A spin-6 Bose gas with collision energies 5, 3, 4, 7, 0, 2, 5: bounds for all particle numbers

N bosons of spin f = 6 share one spatial mode, so each has 13 states. With n_F the number of pairs of total spin F = 0, 2, 4, 6, 8, 10, 12,
H = 5 n₀ + 3 n₂ + 4 n₄ + 7 n₆ + 2 n₁₀ + 5 n₁₂.
Bound the ground-state energy E_N for every N, and the energy per pair e = lim 2E_N/N².

Bounds are rounded outwards (lower ones down, upper ones up), and the certificate's constant and x_F terms down. Gaps and percentages come from the printed numbers, and pair fractions are rounded to sum to 1.

The energy per pair is linear in the fractions x_F of pairs with each F, and any condensate bounds it from above. In one Zeeman state the x_F are squared Clebsch–Gordan coefficients, and the energies are about 5 for |6⟩, 3.565 for |5⟩, 2.553 for |4⟩, 4.018 for |3⟩, 3.820 for |2⟩, 3.663 for |1⟩ and 3.788 for |0⟩. The lowest has x = (0, 0, 0, 0, 45/133, 110/437, 66/161). Among all superpositions of two Zeeman states, the following have the two lowest interior minima. The state √p |4⟩ + √(1 − p) |−4⟩ has at most (7810/3059) p² + (7810/3059) (1 − p)² + 4.45771 p(1 − p), which is at most 2.391 at p = 1/2. The state √p |4⟩ + √(1 − p) |−3⟩ has at most (7810/3059) p² + 4.0182 (1 − p)² + 5.0796 p(1 − p), which is at most 2.554 at p = 0.991. Varying all 13 amplitudes gives e ≤ 2.362, with x ≈ (0.077, 0, 0.136, 0.002, 0.383, 0.198, 0.204).

For k = 1, …, 12, the rank-k multipole's square, N + 2 Σ R_k(F) n_F with the 6j symbol R_k(F) = 13{6 6 F; 6 6 k}, isn't negative. So G_k = Σ R_k(F) x_F ≥ −1/(N − 1), which tends to 0. Minimizing over the x_F under such conditions bounds e from below. Start from e ≥ 0 at x₈ = 1, and each time impose the violated one that gains most. Only the closest runners-up are named, and bounds come from the unrounded minima.
1. G₂ = (770 x₀ + 609 x₂ + 280 x₄ − 105 x₆ − 370 x₈ − 275 x₁₀ + 484 x₁₂)/770 is −37/77 there. Imposing G₂ ≥ 0 gives e ≥ 1.133, at x₂ = 370/979 and x₈ = 609/979. In its place, G₆ (which was −0.33) would give 0.896, G₅ (which was −0.18) would give 0.694 and G₁ (which was −0.14) would give 0.631.
2. G₁ = (−42 x₀ − 39 x₂ − 32 x₄ − 21 x₆ − 6 x₈ + 13 x₁₀ + 36 x₁₂)/42 is −0.440 there. Imposing G₁ ≥ 0 gives e ≥ 1.755, at x₂ = 124/825, x₈ = 136/231 and x₁₂ = 137/525. In its place, G₅ (which was −0.15) would give 1.648, G₆ (which was −0.26) would give 1.485 and G₃ (which was −0.11) would give 1.424.
3. G₆ = (14212 x₀ − 1938 x₂ − 3800 x₄ + 5253 x₆ − 4710 x₈ + 5797 x₁₀ + 484 x₁₂)/14212 is −0.207 there. Imposing G₆ ≥ 0 gives e ≥ 2.031, at x₀ ≈ 0.144, x₈ ≈ 0.549, x₁₀ ≈ 0.074 and x₁₂ ≈ 0.233. In its place, G₅ (which was −0.097) would give 1.968.
4. G₁₁ = (−208012 x₀ + 100947 x₄ + 42504 x₆ + 5566 x₈ + 208 x₁₀ + x₁₂)/208012 is −0.129 there. Imposing G₁₁ ≥ 0 gives e ≥ 2.055, at x₀ ≈ 0.009, x₂ ≈ 0.193, x₈ ≈ 0.333, x₁₀ ≈ 0.298 and x₁₂ ≈ 0.167. In its place, G₅ (which was −0.20) would give 2.052.
5. G₃ = (−308 x₀ − 184 x₂ + 19 x₄ + 140 x₆ + 58 x₈ − 132 x₁₀ + 121 x₁₂)/308 is −0.124 there. Imposing G₃ ≥ 0 gives e ≥ 2.284, at x₀ ≈ 0.010, x₂ ≈ 0.091, x₈ ≈ 0.347, x₁₀ ≈ 0.266 and x₁₂ ≈ 0.286. In its place, G₁₀ (which was −0.016) would give 2.089.
All 12 now hold. As Σ x_F = 1,
5 x₀ + 3 x₂ + 4 x₄ + 7 x₆ + 2 x₁₀ + 5 x₁₂ ≥ 2.2838 + 2.96 G₂ + 3.829 G₆ + 2.227 G₁₁ + 1.846 G₃ + 0.469 x₄ + 2.4104 x₆,
so for every N, 2.2838 N(N − 1) − 10.862 N ≤ 2E_N ≤ 2.362 N(N − 1). This certificate is rounded. The unrounded one, which isn't printed, proves the stronger 2.284.

Unrounded, the best condensate has, for k ≤ 8, G₁ ≈ 0, G₂ ≈ 0, G₃ ≈ 0, G₄ ≈ 0.20, G₅ ≈ 0, G₆ ≈ 0.0023, G₇ ≈ 0, G₈ ≈ 0.29. With its energy rounded up to 2.362, the excess of 0.0782 over 2.2838 comes from the certificate's terms (multiplier times value in the unrounded state), led by 0.469·0.136 for x₄ (82%), 3.829·0.00225 for G₆ (11%) and 2.4104·0.00225 for x₆ (7%).

Any q of the bosons have at least the q-particle ground energy, so that energy per pair also bounds e. It can be taken for the plain H, or after subtracting the best multiples of the G_k.
q | levels | e ≥, plain | e ≥, with G_k | gap | time
2 | 7 | 0.000 | 2.284 | 7.2% | 1 ms
3 | 25 | 1.216 | 2.284 | 7.2% | 0.2 s
4 | 86 | 1.370 | 2.284 | 7.2% | 0.5 s
6 | 676 | 1.889 | 2.308 | 5.0% | 3 s
Gaps are shares of 314/91 − 2.362, the gain over the mean pair energy. So 2.308 ≤ e ≤ 2.362, with the lower bound from the row q = 6, whose own certificate isn't printed. With the energy capped at that upper bound, the linear program proves that the optimal condensate has a spin per boson, √(42 G₁), of at most 3.22.

At finite N, the bounds on E_N are:
N | ≥ (same certificate) | ≥ (linear program at this N) | ≤ (diagonalization) | ≤ (condensate)
4 | −8.1 | 2.0 | 8.3 | 14.2
5 | −4.4 | 6.4 | 17.8 | 23.7
6 | 1.6 | 13.8 | 28.4 | 35.5
8 | 20.4 | 34.9 | 56.9 | 66.2
9 | 33.3 | 48.5 | 75.4 | 85.1